Replacing the long-range repulsion in resorcinol by a short-range lower bound

The molecule is C₆H₆O₂, with the SMILES Oc1cccc(O)c1. Its eight heavy atoms, numbered in that order, have one π orbital each, and the eight bonds are 1–2–…–7, 2–8 and 6–8. The Hamiltonian is H = −t Σ hᵢⱼ + Σ εᵢnᵢ + U Σ nᵢ↑nᵢ↓ + Σ Vᵢⱼ(nᵢ − zᵢ)(nⱼ − zⱼ), where hᵢⱼ = Σσ (c†ᵢσ cⱼσ + h.c.) hops along a bond. Here t = 2.4 eV and U = 8 eV. The site energy εᵢ is −10 eV on oxygens 1 and 7, and 0 elsewhere. The core charge zᵢ is 2 on atoms 1 and 7, and 1 elsewhere. The geometry is idealized as flat, with bonds of 1.4 Å, regular rings and radial bonds from the rings. The last sum has each pair of atoms once. At r Å apart, Vᵢⱼ is the screened form U/(2√(1 + 0.6117r²)) rounded to 0.01 eV, which at the shortest distances gives 2.70 eV at 1.40 Å, 1.87 eV at 2.42 Å and 1.66 eV at 2.80 Å.

E₀ is the lowest energy of this finite Pariser–Parr–Pople model with 10 π electrons. How much of the repulsion can a short-range model keep, while staying below it as an operator?

Bounds are rounded outwards (lower ones down, upper ones up), and the uniform repulsion W is rounded down. Errors come from the printed numbers.

Up to one-body terms the repulsion is ½Σᵢⱼ Vᵢⱼnᵢnⱼ, with Vᵢᵢ = U. Its rows for inequivalent atoms are:
atom 1: 8.00, 2.70, 1.87, 1.31, 1.16, 1.31, 1.02, 1.87
atom 2: 2.70, 8.00, 2.70, 1.87, 1.66, 1.87, 1.31, 2.70
atom 3: 1.87, 2.70, 8.00, 2.70, 1.87, 1.66, 1.16, 1.87
atom 4: 1.31, 1.87, 2.70, 8.00, 2.70, 1.87, 1.31, 1.66
atom 8: 1.87, 2.70, 1.87, 1.66, 1.87, 2.70, 1.87, 8.00

Put xᵢ = nᵢ − ρᵢ, with ρ = (1.93, 0.99, 1.05, 0.99, 1.05, 0.99, 1.93, 1.07) rounded from the symmetry-averaged density of H's numerical ground state and adjusted so that Σxᵢ = 0; all eigenvalues below are on such neutral vectors. If V − W is positive semidefinite on them, dropping ½x·(V − W)x can only lower the energy. This is Onsager's argument, and it leaves the repulsion W and a one-body potential. The simpler model's ground state, tried in the full H, also gives an upper bound. A uniform on-site W can be as large as V's least eigenvalue, 4.648 eV, whose charge pattern is (0.09, −0.47, 0.36, −0.36, 0.36, −0.47, 0.09, 0.39). With W = 4.64 eV, the dropped term's mean in H's numerical ground state is spread over V's eigenvectors as follows.

eigenvalue v | ⟨x²⟩ along it | ½(v − 4.64)⟨x²⟩
4.648 | 0.6458 | 0.003
4.885 | 0.4337 | 0.053
5.041 | 0.4752 | 0.095
5.760 | 0.2311 | 0.129
5.987 | 0.1651 | 0.111
7.619 | 0.1717 | 0.256
8.594 | 0.1277 | 0.252

A small semidefinite program then chooses, for each of three ranges, a W that is positive semidefinite on neutral vectors and makes that mean nearly least, and V − W ⪰ 0 is checked exactly after rounding. The table has one entry of each symmetry class where some W isn't 0.

atom or pair | V | W on-site | W up to one bond | W up to two bonds
1 | 8.00 | 5.94 | 5.81 | 6.96
2 | 8.00 | 4.23 | 5.68 | 6.19
3 | 8.00 | 5.10 | 5.69 | 6.45
4 | 8.00 | 4.25 | 5.98 | 6.16
8 | 8.00 | 5.12 | 5.80 | 6.48
1–2 | 2.70 | 0 | 0.68 | 1.39
2–3 | 2.70 | 0 | 0.60 | 1.04
2–8 | 2.70 | 0 | 0.70 | 1.05
3–4 | 2.70 | 0 | 0.73 | 1.03
1–3 | 1.87 | 0 | 0 | 0.71
1–8 | 1.87 | 0 | 0 | 0.69
2–4 | 1.87 | 0 | 0 | 0.06
2–6 | 1.87 | 0 | 0 | 0.08
3–5 | 1.87 | 0 | 0 | 0.34
3–8 | 1.87 | 0 | 0 | 0.36

Each interacting model's energy is certified by Cholesky factorization in every spin sector, in about 1.3 s. The best determinant found gives −36.463 eV, which is 1.179 eV above the last row's upper bound. Errors are measured from that bound, as shares of this correlation energy.

W | largest eigenvalue of V − W | dropped term's mean in H's state | Σ⟨nᵢ↑nᵢ↓⟩ in the simpler model | E₀ ≥ | E₀ ≤ | lower bound's error
none (Hartree) | 8.59 | 6.121 | 3.36 | −45.216 | −36.157 | 642%
uniform on-site | 3.95 | 0.899 | 3.05 | −38.602 | −37.578 | 81%
on-site | 3.55 | 0.785 | 3.05 | −38.478 | −37.588 | 71%
up to one bond | 2.04 | 0.298 | 3.01 | −37.949 | −37.635 | 26%
up to two bonds | 0.33 | 0.036 | 2.99 | −37.680 | −37.642 | 3.2%
all of V | 0.00 | 0.000 | 2.99 | −37.643 | −37.642 | –

Cutting V off in the fluctuations x, while keeping the one-body potential, isn't safe. Taking U alone or U and the bonds' Vᵢⱼ as W leaves least eigenvalues of −3.35 and −3.62 eV in V − W, and gives energies of about −35.093 and −37.499 eV, both above E₀.